Cutting planes from counting electrons and coupling spins: 7 electrons in 8 orbitals of ScSi at 5.65 Å

ScSi, with its nuclei 5.65 Å apart along z. We keep 7 electrons in 8 localized ROHF/def2-TZVP orbitals of the quartet, and freeze the other 28. Filled in the mean field: 1 = s(Si), 2 = s(Sc). Half filled: 3 = px(Si), 4 = py(Si), 5 = dz²(Sc). Empty: 6 = pz(Si), 7 = dx²−y²(Sc), 8 = dyz(Sc).

H = Σ h_pq E_pq + ½ Σ (pq|rs)(E_pq E_rs − δ_qr E_ps), where E_pq = a_p†a_q + b_p†b_q, and a and b annihilate up and down electrons. Our bounds are for this finite model, defined by these rounded integrals, with h_pq = h_qp, (pq|rs) = (qp|rs) = (rs|pq) and all others zero. All energies are in millihartree.
h11 = −1882, h22 = −1097, h33 = −1519, h44 = −1519, h55 = −1288, h66 = −1553, h77 = −1267, h88 = −1274, h12 = −6, h15 = 2, h16 = 36, h25 = −5, h26 = 28, h48 = 2, h56 = 4
(11|11) = 411, (11|22) = 94, (11|33) = 364, (11|44) = 364, (11|55) = 95, (11|66) = 373, (11|77) = 93, (11|88) = 94, (22|22) = 228, (22|33) = 93, (22|44) = 93, (22|55) = 285, (22|66) = 97, (22|77) = 283, (22|88) = 283, (33|33) = 356, (33|44) = 316, (33|55) = 93, (33|66) = 323, (33|77) = 91, (33|88) = 93, (44|44) = 356, (44|55) = 93, (44|66) = 323, (44|77) = 91, (44|88) = 93, (55|55) = 590, (55|66) = 98, (55|77) = 517, (55|88) = 538, (66|66) = 373, (66|77) = 96, (66|88) = 98, (77|77) = 550, (77|88) = 509, (88|88) = 550
(13|13) = 78, (14|14) = 78, (16|16) = 81, (25|25) = 8, (26|26) = 1, (27|27) = 11, (28|28) = 10, (34|34) = 20, (36|36) = 20, (46|46) = 20, (57|57) = 24, (58|58) = 16, (78|78) = 21
(11|12) = 1, (11|15) = −1, (11|25) = 2, (11|26) = −14, (11|48) = −1, (11|56) = −2, (22|16) = −12, (22|25) = −2, (22|26) = 8, (22|48) = 1, (22|56) = 2, (33|12) = 1, (33|15) = −1, (33|25) = 2, (33|26) = −12, (33|48) = −1, (33|56) = −2, (44|12) = 1, (44|15) = −1, (44|25) = 2, (44|26) = −12, (44|48) = −1, (44|56) = −2, (55|12) = −1, (55|15) = 1, (55|16) = −12, (55|25) = −2, (55|26) = 12, (55|48) = 1, (55|56) = 7, (66|12) = 1, (66|15) = −1, (66|25) = 2, (66|26) = −14, (66|48) = −1, (66|56) = −2, (77|12) = −1, (77|15) = 1, (77|16) = −11, (77|25) = −10, (77|26) = 12, (77|48) = 1, (77|56) = 5, (88|12) = −1, (88|15) = 1, (88|16) = −12, (88|25) = −3, (88|26) = 12, (88|27) = −5, (88|48) = 1, (88|56) = 6, (88|57) = 10
(12|16) = −3, (14|28) = 1, (15|16) = −1, (16|25) = −1, (16|26) = 1, (23|36) = −1, (24|46) = −1, (25|56) = 1, (27|57) = −6, (27|67) = 1, (28|58) = 3, (28|68) = 1, (28|78) = −5, (58|78) = −6

How far can a lower bound on the energy E of the lowest quartet be raised by linear inequalities that can be derived by hand, with no new matrix conditions? The variational 2-RDM (two-electron reduced density matrix) lower bound, or bootstrap, is a semidefinite program. Its unknowns are the one- and two-body moments (expectation values), and it minimizes ⟨H⟩ under conditions that the true state meets. The moments that it finds, the minimizer, need not be those of any state. They can be taken real, and averaged over spin rotations and the changes of orbitals' signs that leave H unchanged. For an open shell, averaging over rotations makes the program smaller but the bound weaker. We start with the sum rules ⟨N⟩ = 7, ⟨E_pq N⟩ = 7⟨E_pq⟩ and ⟨S²⟩ = 15/4, and with ⟨O†O⟩ ≥ 0 for every O that removes two electrons (the P condition), adds two (Q) or moves one (G). At each step we try several further conditions, and keep the cheapest that gains at least half as much as the best.

For orbital 1, say, α1 = a1†a1, β1 = b1†b1, α1′ = 1 − α1, n1 = E11, m1 = 2 − n1, q1 = n1 − 1, S1 is its spin, and z1, s1 and d1 project on zero, single and double occupation. A configuration lists the number of electrons in each orbital. The upper bound comes from a truncated configuration-interaction (CI) trial state, here CI in the configurations 22111000, 02111200, 21110020 and 22110010, at −6374.171. Its main configurations, with their weights rounded down, are 22111000 98.0%, 02111200 1.7%, 21110020 0.13%. We build several such states with the help of full CI, which is affordable here, and pick one with a small error. Full CI also guides the search, by showing how much is left to gain. Numbers are computed in floating point unless they are called proved. Proved bounds are rounded outwards. Unproved energies and gains can be off by 1 in their last digit, as we round them so that they add up. Working uses the printed numbers, an expectation value given without working uses the unrounded moments, and a 0 may be a small number rounded.

Step 1. P, Q and G give −6381.588, which leaves a gap of 7.417. We show a few of the moments, rounded, in units of 10⁻⁴. We mostly pick ones that differ a lot from the trial state's, or that a test below depends on.
moment | meaning | trial state | minimizer
n6 | electrons in pz(Si) | 358 | 5296
s4 | py(Si) singly occupied | 10000 | 7836
z1 | s(Si) empty | 179 | 402
m2n7 | holes in s(Sc) times electrons in dx²−y²(Sc) | 27 | 198
m2n8 | holes in s(Sc) times electrons in dyz(Sc) | 0 | 136
S1·S3 | spin correlation of s(Si) and px(Si) | 0 | 164
E31² | a pair from s(Si) to px(Si) | 0 | −922
Against the trial state, the minimizer changes the terms of H that move no electrons by +5.45. Among the others, it saves most on moving a pair from s(Si) to px(Si) (−7.19), then a pair from s(Si) to py(Si) (−7.19).

To find the numbered tests, we scan thousands of simple inequalities at the minimizer, and pick a few that it breaks, favouring short ones with a large estimated gain.

(1) X = β1′ + β3 − α1′ takes integer values, so X(X − 1) ≥ 0.
⟨½X(X − 1)⟩ = ⟨α1′ − α1′β1′ − α1′β3 + β1′β3⟩ = 408 − 402 − 299 + 189 = −104, which is impossible. The trial state gives 0.

(2) While s(Si) holds one electron, the other orbitals have spin 1 or 2, to make 3/2 in all. Then S1·S = ½(S² + S1² − (S − S1)²) is 5/4 or −¾. So S1·S ≤ (5/4) s1.
⟨S1·S⟩ = ⟨¾ s1 + S1·S2 + S1·S3 + S1·S4 + S1·S5 + S1·S6 + S1·S7 + S1·S8⟩ = ¾(11) + 1 + 164 + 158 + 81 + 78 + 1 + 1 ≈ 492
⟨(5/4) s1 − S1·S⟩ = (5/4)(11) − 492 ≈ −478, which is impossible. The trial state gives 0.

(3) X = m2 − q5 − n7 − n8, or 3 less the electrons in s(Sc), dz²(Sc), dx²−y²(Sc) and dyz(Sc), takes integer values, so X² ≥ X.
⟨X⟩ = ⟨m2 − q5 − n7 − n8⟩ = 297 − (−195) − 162 − 85 = 245
⟨X²⟩ = ⟨1 + m2 + n7 + n8 + 2 z2 − s5 + 2 d7 + 2 d8 − 2 m2q5 − 2 m2n7 − 2 m2n8 + 2 q5n7 + 2 q5n8 + 2 n7n8⟩ = 10000 + 297 + 162 + 85 + 2(47) − 9797 + 2(63) + 2(41) − 2(−76) − 2(198) − 2(136) + 2(−159) + 2(−83) + 2(3) = 55
⟨½X(X − 1)⟩ = ½(55) − ½(245) = −95, which is impossible. The trial state gives 0.

A condition's cost is its number of Lagrange multipliers: one for an equation or inequality, and r(r + 1)/2 for each spin block with r rows, which makes 6304 for P, Q and G. Its gain is the rise in the bound when we add it and solve again.
condition | cost | gain
(1) alone | 1 | 0.461
(2) alone | 1 | 0.518
(3) alone | 1 | 0.218
(1), (2) and (3) | 3 | 1.075
(2) for every choice of orbitals | 8 | 0.597
(1) for every choice of orbitals | 56 | 2.230
We keep (1) for every choice of orbitals, and the gap falls to 5.187.

Step 2.
moment | meaning | trial state | minimizer
n6 | electrons in pz(Si) | 358 | 5858
q3 | excess electrons in px(Si) | 0 | −2368
s4 | py(Si) singly occupied | 10000 | 7589
S1·S4 | spin correlation of s(Si) and py(Si) | 0 | 114
E31² | a pair from s(Si) to px(Si) | 0 | −881

(4) The spin of py(Si) can couple to s(Si) only while that holds one electron, and S1·S4 is −¾ in a singlet and ¼ in a triplet. So S1·S4 ≤ ¼ s1.
⟨¼ s1 − S1·S4⟩ = ¼(152) − 114 = −76, which is impossible. The trial state gives 0.

(5) X = α3 + β3 − α1′ takes integer values, so X(X − 1) ≥ 0.
⟨½X(X − 1)⟩ = ⟨α1′ − α1′α3 − α1′β3 + α3β3⟩ = 371 − 218 − 295 + 21 = −121, which is impossible. The trial state gives 0.

(6) W = S1·S3 − 3 S1·S4 vanishes unless s(Si) has an unpaired electron. If only orbital 3 has one too, W ≥ −¾, and if only 4 has, W ≥ −¾. If both have, W is −½ in the quartet and ½ ± ½√13 in the doublets. So, rounding down, W ≥ −(11/8) s1.
⟨(11/8) s1 + S1·S3 − 3 S1·S4⟩ = (11/8)(152) + 114 − 3(114) = −19, which is impossible. The trial state gives 0.

condition | cost | gain
(4) alone | 1 | 0.826
(5) alone | 1 | 0.350
(6) alone | 1 | 0.052
(2) alone | 1 | 0.016
(4), (5) and (6) | 3 | 0.946
(2) for every choice of orbitals | 8 | 0.121
(4) for every choice of orbitals | 56 | 1.586
(5) for every choice of orbitals | 56 | 0.902
(6) for every choice of orbitals | 336 | 0.647
The last addition has cut the gain of (2) from 0.518 to 0.016. We keep (4) alone, and the gap falls to 4.361.

Step 3.
moment | meaning | trial state | minimizer
n6 | electrons in pz(Si) | 358 | 6476
q4 | excess electrons in py(Si) | 0 | −2681
s3 | px(Si) singly occupied | 10000 | 7286
S1·S3 | spin correlation of s(Si) and px(Si) | 0 | 131
E41² | a pair from s(Si) to py(Si) | 0 | −931

(7) While px(Si) holds one electron, the other orbitals have spin 1 or 2, to make 3/2 in all. Then S3·S = ½(S² + S3² − (S − S3)²) is 5/4 or −¾. So S3·S ≤ (5/4) s3.
⟨S3·S⟩ = ⟨¾ s3 + S1·S3 + S2·S3 + S3·S4 + S3·S5 + S3·S6 + S3·S7 + S3·S8⟩ = ¾(7286) + 131 + 69 + 1237 + 1784 + 896 + 37 + 10 = 9628.5
⟨(5/4) s3 − S3·S⟩ = (5/4)(7286) − 9628.5 = −521, which is impossible. The trial state gives 0.

(8) X = m1 − q4, or 3 less the electrons in s(Si) and py(Si), takes integer values, so X² ≥ X.
⟨X⟩ = ⟨m1 − q4⟩ = 691 − (−2681) = 3372
⟨X²⟩ = ⟨1 + m1 + 2 z1 − s4 − 2 m1q4⟩ = 10000 + 691 + 2(258) − 7273 − 2(516) = 2902
⟨½X(X − 1)⟩ = ½(2902) − ½(3372) = −235, which is impossible. The trial state gives 179. Mixing in 235/414 ≈ 57% of the trial state would repair it, so alone it can close at most that much of the gap.

(9) The spin of px(Si) can couple to s(Si) only while that holds one electron. So S1·S3 ≤ ¼ s1.
⟨¼ s1 − S1·S3⟩ = ¼(175) − 131 ≈ −87, which is impossible. The trial state gives 0.

A triangle inequality says that the probabilities of an occupation pattern on three spin orbitals and of its opposite have a nonnegative sum.
condition | cost | gain
(7) alone | 1 | 0.035
(8) alone | 1 | 0.199
(9) alone | 1 | 0.747
(7), (8) and (9) | 3 | 0.772
(7) for every choice of orbitals | 8 | 0.123
(8) for every choice of orbitals | 28 | 0.321
(9) for every choice of orbitals | 56 | 0.760
(5) for every choice of orbitals | 56 | 1.118
(6) for every choice of orbitals | 336 | 0.747
all triangle inequalities | 1120 | 1.118
The last addition has raised the gain of (5) for every choice of orbitals from 0.902 to 1.118. We keep (9) alone, and the gap falls to 3.614.

Step 4.
moment | meaning | trial state | minimizer
n6 | electrons in pz(Si) | 358 | 4920
s4 | py(Si) singly occupied | 10000 | 7983
m1m2 | holes in s(Si) times holes in s(Sc) | 0 | 721
q5n7 | excess electrons in dz²(Sc) times electrons in dx²−y²(Sc) | −27 | −183
E41² | a pair from s(Si) to py(Si) | 0 | −641
Against the trial state, the minimizer changes the terms of H that move no electrons by +2.24. Among the others, it saves most on moving a pair from s(Si) to py(Si) (−5.00), then a pair from s(Si) to px(Si) (−4.98).

(10) X = m2 − 2 q5 − n7 − n8 takes integer values, so X² ≥ X.
⟨X⟩ = ⟨m2 − 2 q5 − n7 − n8⟩ = 506 − 2(−270) − 187 − 100 = 759
⟨X²⟩ = ⟨4 + m2 + n7 + n8 + 2 z2 − 4 s5 + 2 d7 + 2 d8 − 4 m2q5 − 2 m2n7 − 2 m2n8 + 4 q5n7 + 4 q5n8 + 2 n7n8⟩ = 40000 + 506 + 187 + 100 + 2(55) − 4(9726) + 2(70) + 2(46) − 4(−38) − 2(239) − 2(163) + 4(−183) + 4(−99) + 2(2) = 455
⟨½X(X − 1)⟩ = ½(455) − ½(759) = −152, which is impossible. The trial state gives 0.

(11) An orbital that is empty or doubly occupied acts as a spin ½ (Anderson's pseudospin), which adding a pair flips. W = ¼[(n1 − 1)(n2 − 1) + (E12² + E21²)] is a product of the pseudospins of s(Si) and s(Sc). It is ¼ or −¾ if neither is singly occupied, and otherwise 0. So W ≤ ¼(1 − s2).
⟨¼(1 − s2) − W⟩ = ⟨¼ m1 + ½ z2 − ¼ m1m2 − ½ E21²⟩ = ¼(456) + ½(55) − ¼(721) − ½(16) ≈ −47, which is impossible. The trial state gives 90. So alone it can close at most 47/137 ≈ 34% of the gap.

(12) While py(Si) holds one electron, the other orbitals have spin 1 or 2, to make 3/2 in all. Then S4·S = ½(S² + S4² − (S − S4)²) is 5/4 or −¾. So S4·S ≤ (5/4) s4.
⟨S4·S⟩ = ⟨¾ s4 + S1·S4 + S2·S4 + S3·S4 + S4·S5 + S4·S6 + S4·S7 + S4·S8⟩ = ¾(7983) + 1 + 35 + 1545 + 1983 + 795 + 35 + 6 ≈ 10387
⟨(5/4) s4 − S4·S⟩ = (5/4)(7983) − 10387 ≈ −408, which is impossible. The trial state gives 0.

condition | cost | gain
(10) alone | 1 | 0.121
(11) alone | 1 | 0.045
(12) alone | 1 | 0.024
(10), (11) and (12) | 3 | 0.164
(12) for every choice of orbitals | 8 | 0.070
(11) for every choice of orbitals | 56 | 0.045
(5) for every choice of orbitals | 56 | 0.763
all triangle inequalities | 1120 | 0.777
We keep (5) for every choice of orbitals, and the gap falls to 2.851.

Step 5.
moment | meaning | trial state | minimizer
n6 | electrons in pz(Si) | 358 | 2963
q5 | excess electrons in dz²(Sc) | −13 | −255
m2n7 | holes in s(Sc) times electrons in dx²−y²(Sc) | 27 | 217
S3·S6 | spin correlation of px(Si) and pz(Si) | 0 | 546
E41² | a pair from s(Si) to py(Si) | 0 | −443

(13) Let T = S3 + S4, the spin of px(Si) and py(Si), and R = S − T. They must couple to spin 3/2, so T·S = ½(S² + T² − R²) is 0 if T² = 0, and otherwise has these ranges: T² = ¾, −¾ to 5/4; T² = 2, −3/2 to 5/2. So 1 + 2 T² − 2 T·S ≥ 0.
⟨T·R⟩ = ⟨S1·S3 + S2·S3 + S3·S5 + S3·S6 + S3·S7 + S3·S8 + S1·S4 + S2·S4 + S4·S5 + S4·S6 + S4·S7 + S4·S8⟩ = 0 + 78 + 2267 + 546 + 33 + 8 + 0 + 63 + 2099 + 358 + 33 + 8 = 5493
With T·S = T² + T·R, ⟨1 + 2 T² − 2 T·S⟩ = ⟨1 − 2 T·R⟩ = 10000 − 2(5493) = −986, which is impossible. The trial state gives 0.

(14) X = α5 + β5 + β7 + α8 − α2′ takes integer values, so X(X − 1) ≥ 0.
⟨½X(X − 1)⟩ = ⟨α2′ − α2′α5 − α2′β5 − α2′β7 − α2′α8 + α5β5 + α5β7 + β5β7 + α5α8 + β5α8 + β7α8⟩ = 203 − 81 − 101 − 56 − 41 + 1 + 1 + 0 + 1 + 0 + 1 = −72, which is impossible. The trial state gives 0.

(15) X = m2 − q5 − n7, or 3 less the electrons in s(Sc), dz²(Sc) and dx²−y²(Sc), takes integer values, so X² ≥ X.
⟨X⟩ = ⟨m2 − q5 − n7⟩ = 406 − (−255) − 177 = 484
⟨X²⟩ = ⟨1 + m2 + n7 + 2 z2 − s5 + 2 d7 − 2 m2q5 − 2 m2n7 + 2 q5n7⟩ = 10000 + 406 + 177 + 2(51) − 9743 + 2(67) − 2(−43) − 2(217) + 2(−174) = 380
⟨½X(X − 1)⟩ = ½(380) − ½(484) = −52, which is impossible. The trial state gives 0.

condition | cost | gain
(13) alone | 1 | 0.055
(14) alone | 1 | 0.242
(15) alone | 1 | 0.021
(10), (11) and (12) | 3 | 0.130
(13) for every choice of orbitals | 28 | 0.057
(15) for every choice of orbitals | 56 | 0.021
all triangle inequalities | 1120 | 0.014
We keep (14) alone, and the gap falls to 2.609.

Erdahl's T1 condition is ⟨O†O + OO†⟩ ≥ 0 for any sum O of products of three annihilators. The three-body terms cancel. T2 is like T1, but for products of a creator followed by two annihilators. T2′ extends T2 by letting each of its two squares add its own single annihilators, on any of the same orbitals, to O.
These five additions cost 115, and close 65% of the gap. Leaving out each addition in turn would lose 0.946, 0.425, 0.428, 0.744 and 0.242. For comparison, P, Q and G would leave 5.207 with all of T1 at a cost of 15792, or 1.966 with all of T2′ at a cost of 164856. On top of all of T2′, our inequalities would still gain 0.428, so it doesn't imply them all.

For the member of the multiplet with Sz = S, which S₊ annihilates, instead of the average over rotations, P, Q and G alone would cost 18200 and leave an energy gap of 2.475.

For the conditions that we kept, the Lagrange multipliers write H as a constant plus terms with nonnegative expectation values (a sum-of-squares certificate, too long to print). Rounding them and the trial state, checking in exact arithmetic and rounding the result outwards proves −6376.780 ≤ E ≤ −6374.170.
Evaluating the certificate in the trial state shows where the remaining gap is, rounded so as to add up: 1.536 in P, 0.511 in Q and 0.562 in G. The other conditions have under 0.001 each. Full CI gives −6374.855, so 0.684 of the gap is the trial state's own error.